An exciton in a polarizable monolayer in a magnetic field

The Rytova–Keldysh attraction with screening length r₀ = 10 is v = ∫₀^∞ e^(−t) dt/√(r² + 100t²). In excitonic units the relative motion in the continuum plane has H = −½∇² + V, with V = −v + 0.005r² for equal masses and zero pseudomomentum in a field B = 0.2. Enclose E, the lowest level with angular momentum m = 1.

Bounds are rounded outwards (lower ones down, upper ones up), and coefficients so as to lower each tangent and raise the parabola. Gaps and percentages come from the printed numbers.

On radial functions, with measure r dr, H = −½(d²/dr² + (1/r)d/dr) + 0.5/r² + V. Near 0, v ≈ 0.1 ln(11.23/r) + 0.01r, and far out v ≈ 1/r − 100/r³. Since V ≥ −1/r, the Coulomb level with no nodes, n = 3/2, gives E ≥ −1²/(2·1.5²) = −2/9. V is convex in 1/r, so it lies above its tangent at r = 3.5, 0.1156 − 0.6962/r. Hence E ≥ 0.1156 − 0.6962²/(2·1.5²) ≥ 0.0078. V is concave in r², so it lies below the parabola −0.1694 + 0.007188r² that touches at r = 4.1. Its frequency is ω = √0.014376, so E ≤ −0.1694 + 2ω ≤ 0.0704.

The positive function ψ = r (r + 37)^(162.8) exp(−4.461r) has
  Hψ/ψ = V − 9.9502605 + 0.0915/r + 732.8508/(r + 37) − 13170.52/(r + 37)².
Interval arithmetic shows that this exceeds 0.056 everywhere, so by Barta's theorem E does too.
Some values, each from the unrounded v:
r | r·v | V | tangent | parabola | Hψ/ψ
0.1 | 0.0473 | −0.473 | −6.85 | −0.169 | 0.676
0.4 | 0.135 | −0.337 | −1.62 | −0.168 | 0.121
1 | 0.251 | −0.246 | −0.581 | −0.162 | 0.0599
2 | 0.379 | −0.170 | −0.233 | −0.141 | 0.0577
3 | 0.470 | −0.112 | −0.116 | −0.105 | 0.0584
4 | 0.538 | −0.0545 | −0.0585 | −0.0544 | 0.0576
6 | 0.637 | 0.0739 | −4.33e-4 | 0.0894 | 0.0589
10 | 0.755 | 0.425 | 0.0460 | 0.549 | 0.114
20 | 0.881 | 1.96 | 0.0808 | 2.71 | 0.814

Temple's E ≥ ⟨H⟩ − variance/(ρ − ⟨H⟩) needs a floor ρ under all but one level of m = 1. The tangent at r = 4.7, with n = 5/2, gives 0.2794 − 1.372²/(2·2.5²) ≥ 0.1288. Counting nodes in a staircase below V gives ρ = 0.271. The trial φ = r (1 + 0.7r)exp(−0.7r) has Hφ = r (0.98 − 0.1715r)exp(−0.7r) + Vφ, so ⟨H⟩ ≈ 0.1225 − 0.1470 + 0.0893 = 0.0648, the first term being kinetic, with variance 0.00333. Subtracting 0.00333/0.206 gives E ≥ 0.048.

Lehmann's and Ritz's bounds from r (1 + αr)exp(−αr), with a geometric sequence of α chosen afresh in each row. The moments (uncertified) are Ritz's, and the variance is that of the mixture with the highest Temple bound. Gaps are relative to the last ⟨v⟩.
functions | first α | ratio | ⟨r⟩ | ⟨v⟩ | variance | lower | upper | gap/⟨v⟩ | seconds, given the α
1 | 0.7 | – | 3.86 | 0.147 | 0.0033 | 0.048 | 0.065 | 0.12 | 0.01
2 | 0.88 | 1.2 | 3.77 | 0.147 | 0.0012 | 0.0552 | 0.0599 | 0.032 | 0.01
3 | 0.63 | 1.2 | 3.81 | 0.146 | 4.2e-4 | 0.0571 | 0.0589 | 0.012 | 0.01
5 | 0.7 | 1.2 | 3.81 | 0.146 | 2.4e-4 | 0.05824 | 0.05853 | 0.0020 | 0.02
8 | 0.5 | 1.2 | 3.81 | 0.145 | 4.7e-6 | 0.0584258 | 0.0584350 | 6.3e-5 | 0.03
12 | 0.6 | 1.2 | 3.81 | 0.145 | 2.2e-7 | 0.05843284 | 0.05843357 | 5.0e-6 | 0.04
17 | 0.4 | 1.2 | 3.81 | 0.145 | 6.3e-9 | 0.058433489 | 0.058433519 | 2.1e-7 | 0.06

So 0.058433489 ≤ E ≤ 0.058433519. Half of the variance comes from r < 3.9 with one function, and from r < 12 with 17. Relative to ⟨v⟩, the earlier lower bounds fall short of the best upper one by 194% (Coulomb), 35% (tangent) and 1.7% (Barta).

Varying r₀:
r₀ | tangent | parabola | lower | upper
3.5 | −0.0704 | 0.0076 | −0.02114 | −0.02112
7 | −0.0175 | 0.049 | 0.03252 | 0.03253
10 | 0.0078 | 0.0704 | 0.05843 | 0.05844
14 | 0.0307 | 0.0899 | 0.08096 | 0.08097
28 | 0.0698 | 0.1248 | 0.12012 | 0.12013